Inner projections for two particles on a 3-sphere, with softened dipolar repulsion

Two spin-½ fermions on the surface of a 3-sphere in ℝ⁴ have H = −½(∇₁² + ∇₂²) + V, with V = 5/(1 + r³) along the chord r, for unit radius. E is the lowest level of symmetry ¹D°, whose states are functions of r times (x₁y₂ − x₂y₁)(z₁ − z₂) + (x₁z₂ − x₂z₁)(y₁ − y₂).

Bounds are rounded outwards (lower ones down, upper ones up). Gaps come from the printed numbers.

Write the state as f(r) times the free state with orbital momenta 1 and 2. On f, H = 11/2 + K + V, and means ⟨…⟩ have the weight r⁶(4 − r²)^(3/2) on [0, 2]. Here Krᵏ = ¼k(k + 10) rᵏ − k(k + 5) rᵏ⁻², so Kr² = −14 + 6r² and Kr³ = −24r + (39/4)r³. Its levels are 0, 6, 14, … ⟨Krᵏ⟩ = 0 and ⟨r⟩ = μ = (16384/3465)/π ≈ 1.505105 give ⟨r²⟩ = 7/3, ⟨r³⟩ = (32/13)μ, ⟨r⁴⟩ = 6, ⟨r⁵⟩ = (256/39)μ, ⟨r⁶⟩ = 33/2, ⟨r⁷⟩ = (4096/221)μ, ⟨r⁸⟩ = 143/3 and ⟨r⁹⟩ = (229376/4199)μ.

Schwarz's inequality gives V ≥ |g⟩⟨g|/⟨g²/V⟩ for any g. Choosing g = (K − ε)f makes this weaker repulsion solvable: it lifts as many of K's levels above ε as the quadratic form G = ⟨fg⟩ + ⟨g²/V⟩ has negative directions. Try f = 1, with Kf = 0 and 1/V = (1 + r³)/5:
⟨(1 + r³)f²⟩ = ⟨1 + r³⟩ = 1 + (32/13)μ.
So G ≈ 0.94097ε² − ε, negative from 0 to 1.063. Hence E − 11/2 ≥ 1.062.

At ε = 1.197, one level must be lifted:
f = 1 + 0.35r² − 0.081r³
g = −6.097 + 1.944r + 1.68105r² − 0.692793r³
⟨fg⟩ ≈ ⟨−6.097 + 1.944r − 0.4529r² + 0.481464r³ + 0.4309035r⁴ − 0.3786426r⁵ + 0.05611623r⁶⟩ ≈ −2.67360
⟨g²/V⟩ ≈ ⟨7.434682 − 4.741027r − 3.343918r² + 10.43145r³ − 4.714557r⁴ − 3.809765r⁵ + 3.09276r⁶ + 0.02646998r⁷ − 0.4658479r⁸ + 0.09599243r⁹⟩ ≈ 2.67299.
G ≈ −0.00061 < 0, so E − 11/2 ≥ 1.197. Bazley's projection on 1, 2, 4, 8 and 16 of K's eigenfunctions gives 1.062, 1.187, 1.197463, 1.19748044 and 1.197480648.

Building f from the first n of 1, r², r³, …, with Rayleigh–Ritz in the same, encloses E − 11/2. Gaps are relative to V's shift of this level, about 1.20.
n | lower | upper | gap | time
2 | 1.187 | 1.199 | 1.0% | 8 ms
3 | 1.19732 | 1.19749 | 0.014% | 10 ms
4 | 1.197447 | 1.197483 | 0.0030% | 10 ms
6 | 1.19748045 | 1.19748066 | 1.8×10⁻⁵% | 20 ms
8 | 1.197480623 | 1.197480649 | 2.2×10⁻⁶% | 40 ms
So, with Bazley's lower bound, 6.697480648 ≤ E ≤ 6.697480649.